The valence population of C in CBr⁺ from energy bounds alone

CBr⁺ has a bond of 1.70 Å, with z pointing from C to Br. Ĥ is the Coulomb Hamiltonian of 10 electrons (30 more are frozen) in 8 orbitals: 8σ² 9σ² 10σ² 4π⁴ of Hartree–Fock (RHF) in cc-pVTZ, and the 3 virtual combinations closest to the STO-3G space. Its rounded integrals define a finite-basis problem, not the continuum one. Energies are in mEh, with totals counted from E(RHF) = −2609.873 Eh. The Fock levels are 8σ −1459 (69% on Br), 9σ −1066 (56% on Br), 10σ −793 (74% on C), 4π −788 (84% on Br), 5π −208 (84% on C) and 11σ 76 (51% on C). Percentages are uncertified weights of orbitals on atoms and, below, of vectors in excitations i → a of the RHF determinant (only the largest are listed).

ψ is the lowest of 328 ¹A₁ states (in C₂v), and A is the valence population of C, the number of electrons in its atomic orbitals. Operators are projected on these states. Atomic orbitals are the valence STO-3G functions, projected on the active orbitals and Löwdin-orthogonalized. Enclose ⟨A⟩ in ψ from the concavity of the lowest energy of Ĥ + λA, using a sharp floor under the second level and these trial states, found anew at each λ in fixed orbitals: configuration interaction truncated by excitation rank. Bounds are rounded outwards. Widths are taken from the printed bounds; other table entries, intermediate steps and diagnostics use unrounded values.

As exceptions, the worked example's bounds on ⟨A⟩, its δ, each λ* and ratios quoted in the text come from the printed numbers. The Ritz bound U is rounded up, and Temple's L down.

Shell by shell, RHF gives 2×0.3062 (8σ) + 2×0.4381 (9σ) + 2×0.7396 (10σ) + 4×0.1641 (4π) ≈ 3.624. A's spectrum lies between A₋ = 2 and A₊ = 8. With ψ as a trial state, the lowest ¹A₁ level of Ĥ + λ(A − 3.62) obeys E₀(λ) ≤ E₀(0) + λ(⟨A⟩ − 3.62). So ⟨A⟩ is enclosed by a Ritz bound U ≥ E₀(0) and Temple's L = E − σ²/(β − E) ≤ E₀(±λ), where E and σ are a trial state's mean energy and spread. β is the second level (at λ = 0, 85% 4π → 5π) rounded down, and is proved by an untimed Cholesky factorization after lifting the lowest state. λ is in mEh.

CISDTQ (251 functions) has U = −94.51. At λ = 100, L = −92.674 − 33.498²/(158 + 92.674) ≈ −97.2, so ⟨A⟩ ≥ 3.62 + (−97.15 + 94.51)/100 ≈ 3.59. At λ = −100, L = −115.856 − 38.057²/(102 + 115.856) ≈ −122.51, so ⟨A⟩ ≤ 3.62 + (−94.51 + 122.51)/100 ≈ 3.90.
λ | E | σ | β | L | ⟨A⟩
−500 | −397.33 | 51.6 | −170 | −409.06 | ≤ 4.25
−200 | −156.92 | 35.1 | 56 | −162.72 | ≤ 3.97
−100 | −115.86 | 38.1 | 102 | −122.51 | ≤ 3.90
−50 | −102.73 | 38.3 | 121 | −109.29 | ≤ 3.92
−20 | −97.21 | 37.9 | 130 | −103.56 | ≤ 4.08
0 | −94.52 | 37.5 | 136 | −100.63 | –
20 | −92.61 | 36.9 | 141 | −98.44 | ≥ 3.42
50 | −91.19 | 35.8 | 148 | −96.55 | ≥ 3.57
100 | −92.67 | 33.5 | 158 | −97.15 | ≥ 3.59
200 | −109.62 | 29.3 | 170 | −112.69 | ≥ 3.52
500 | −260.65 | 31.5 | 148 | −263.08 | ≥ 3.28

Summed over excited states, the uncertified curvature −E₀″(0) is χ = 2×0.330²/329 (67% 4π → 5π) + 2×0.300²/573 (50% 10σ → 11σ) + 2×0.187²/729 (44% 4π² → 5π²) + 2×0.313²/830 (42% 9σ → 11σ) + … ≈ 0.00195. If the uncertainty δ = U − L(0) = 6.12 and χ stayed constant, ±λ would give a width of 2δ/λ + χλ, which is least, 0.31, at λ* = √(12.24/0.00195) ≈ 79. Of the actual 0.31, rounding aside, about 63% comes from curvature, 34% from the errors of L and the rest from the error of U.

For each trial space, trying round λ in a range set by λ*, the excitation gap and A's spread, and with the width in units of 0.112, the distance from RHF's 3.624 to the uncertified true 3.736:
trial | dimension | ms each | δ | λ* | best λ tried | lower | upper | width
RHF | 1 | <0.1 | 830 | 920 | 200, −100 | A₋ | A₊ | 54
CISD | 44 | 0.4 | 92 | 310 | 500, −200 | 3.1 | 4.5 | 12
CISDT | 127 | 1 | 34 | 190 | ±200 | 3.44 | 4.24 | 7.1
CISDTQ | 251 | 6 | 6.1 | 79 | ±100 | 3.59 | 3.90 | 2.8
CISDTQ5 | 309 | 6 | 0.50 | 23 | ±20 | 3.691 | 3.781 | 0.80

From CISDTQ to CISDTQ5, δ shrinks 12-fold and the width 3.4-fold. The RHF value, 3.6241, is first excluded by CISDTQ5, and that proves that correlation in this space raises ⟨A⟩ by 0.066 to 0.157. The net charge on C, 4 − ⟨A⟩, lies in [0.219, 0.309]. Of the uncertified shift, 0.112, changes of occupation (chiefly 9σ −0.032, 10σ −0.065, 4π −0.093, 5π +0.159 and 11σ +0.040) supply 0.073. The other 0.039 is off-diagonal, A_pq times the density matrix, with its largest terms from 4π–5π (4×0.370×0.0800 ≈ 0.12) and 10σ–11σ (2×0.294×(−0.0812) ≈ −0.048).

Varying C–Br, with new orbitals, CISDTQ5 gives:
C–Br | RHF value | β − U | δ | λ | lower | upper
1.50 Å | 3.87 | 311 | 0.21 | ±20 | 3.919 | 3.979
1.70 Å | 3.62 | 231 | 0.50 | ±20 | 3.691 | 3.781
2.00 Å | 3.39 | 137 | 1.2 | ±50 | 3.47 | 3.62
2.30 Å | 3.31 | 71 | 0.89 | ±20 | 3.38 | 3.52
2.70 Å | 3.39 | 23 | 0.39 | ±20 | 3.358 | 3.448

So ⟨A⟩ falls at each step up to 2.00 Å.